The magnetization curve of the spin-½ Heisenberg ladder with second-neighbour leg bonds

Each cell n ∈ ℤ has spins aₙ and bₙ of length ½ (ħ = 1), and

H = H₀ − h Sᶻ_total, with H₀ = Σₙ [aₙ·aₙ₊₁ + bₙ·bₙ₊₁ + aₙ·bₙ + aₙ·aₙ₊₂ + bₙ·bₙ₊₂].

Bound M, the ground state's Sᶻ per cell, for h ≥ 0.

Bounds on energies, M and h are rounded outwards (lower ones down, upper ones up). Widths come from the printed bounds.

Let e(h) be the ground-state energy per cell. At h = 1.2, the translates of

K = 0.6 a₂·a₃ + 0.4 a₃·a₄ + 0.4 b₁·b₂ + 0.6 b₂·b₃ + 0.5 a₂·b₂ + 0.5 a₃·b₃ + a₂·a₄ + b₁·b₃ − 0.7 aᶻ₂ − 0.1 aᶻ₃ − 0.4 aᶻ₄ − 0.4 bᶻ₁ − 0.1 bᶻ₂ − 0.7 bᶻ₃

add up to H. The lowest sectors of K begin at −1.687 for total Sᶻ = −1 (15 states), −1.767 for 0 (20), −1.761 for 1 (15) and −1.056 for 2 (6). So e(1.2) ≥ −1.767.

Below, L ≤ e comes in the same way from clusters of up to eleven spins, with optimized weights. These are separate certificates, which are not printed, and L(1.2) = −1.412 improves on the bound from K. A matrix-product state with ⟨H₀⟩ ≤ ε and magnetization m (both rounded safely) gives e ≤ U = ε − hm, rounded up. Reversing all spins shows that M ≥ 0 for h > 0. A ground state at h is a trial state at h′, so (h′ − h)M ≤ U(h) − L(h′), and the best h′ on each side gives the last column. A cluster certificate proves M = 1 for h > 4.126.

h | ε | m | U | L | proved M
0 | −1.2329 | 0 | −1.2329 | −1.321 | within ±0.15
0.4 | −1.2329 | 0 | −1.2329 | −1.33 | 0 to 0.23
0.8 | −1.1783 | 0.0709 | −1.235 | −1.359 | 0 to 0.33
1.2 | −1.0625 | 0.1898 | −1.2902 | −1.412 | 0 to 0.41
1.6 | −0.9303 | 0.2844 | −1.3853 | −1.508 | 0.04 to 0.49
2 | −0.7667 | 0.3753 | −1.5173 | −1.631 | 0.13 to 0.57
2.4 | −0.4886 | 0.5 | −1.6886 | −1.779 | 0.23 to 0.65
2.8 | −0.3332 | 0.5564 | −1.8911 | −1.969 | 0.32 to 0.72
3.2 | −0.0028 | 0.6666 | −2.1359 | −2.204 | 0.44 to 0.80
3.6 | 0.2789 | 0.75 | −2.4211 | −2.462 | 0.56 to 0.88
4 | 0.905 | 0.9154 | −2.7566 | −2.773 | 0.73 to 0.99
4.4 | 1.25 | 1 | −3.15 | −3.15 | 1

The trial states stay at m ≈ 0 from h = 0 to 0.4, but with U − L up to 0.0971 there, M is held only loosely. The trial state at h = 0 has, averaged over n, ⟨aₙ·aₙ₊₁⟩ = −0.104, ⟨bₙ·bₙ₊₁⟩ = −0.104, ⟨aₙ·bₙ⟩ = −0.486, ⟨aₙ·aₙ₊₂⟩ = −0.269 and ⟨bₙ·bₙ₊₂⟩ = −0.269.

At h = 0.4, the rows 0 and 1.2 give (−1.321 + 1.2329)/0.4 ≤ M ≤ (−1.2329 + 1.412)/0.8. That interval depends on the cluster (a run of sites in the order a₁, b₁, a₂, …) as follows.

best of up to three clusters of each length, by the sum of both L | L(0) | L(1.2) | M(0.4) | width, as a part of saturation | time
a₁…b₃ | −1.636 | −1.655 | 0 to 0.53 | 53% | 0.08 s
a₁…a₄ | −1.63 | −1.638 | 0 to 0.51 | 51% | 0.2 s
b₁…a₅ | −1.623 | −1.624 | 0 to 0.49 | 49% | 0.4 s
a₁…a₅ | −1.433 | −1.527 | 0 to 0.37 | 37% | 1 s
a₁…b₅ | −1.338 | −1.425 | 0 to 0.25 | 25% | 3 s
first table (up to 11 spins) | −1.321 | −1.412 | 0 to 0.23 | 23% | 7 s

The rounded table can't prove an exactly flat plateau, but it limits how wide one can be. A state of magnetization M has ⟨H₀⟩ ≥ L + hM for every row of the first table. To be a ground state it must lie at or below every trial energy, which is possible only between the fields listed here for chosen values of M.

M | ⟨H₀⟩ ≥ | lowest h | highest h
0 | −1.321 | 0 | (−1.0625 + 1.321)/0.1898 ≤ 1.37
1/2 | −0.569 | (−0.569 + 0.9303)/(0.5 − 0.2844) ≥ 1.67 | (0.2789 + 0.569)/(0.75 − 0.5) ≤ 3.40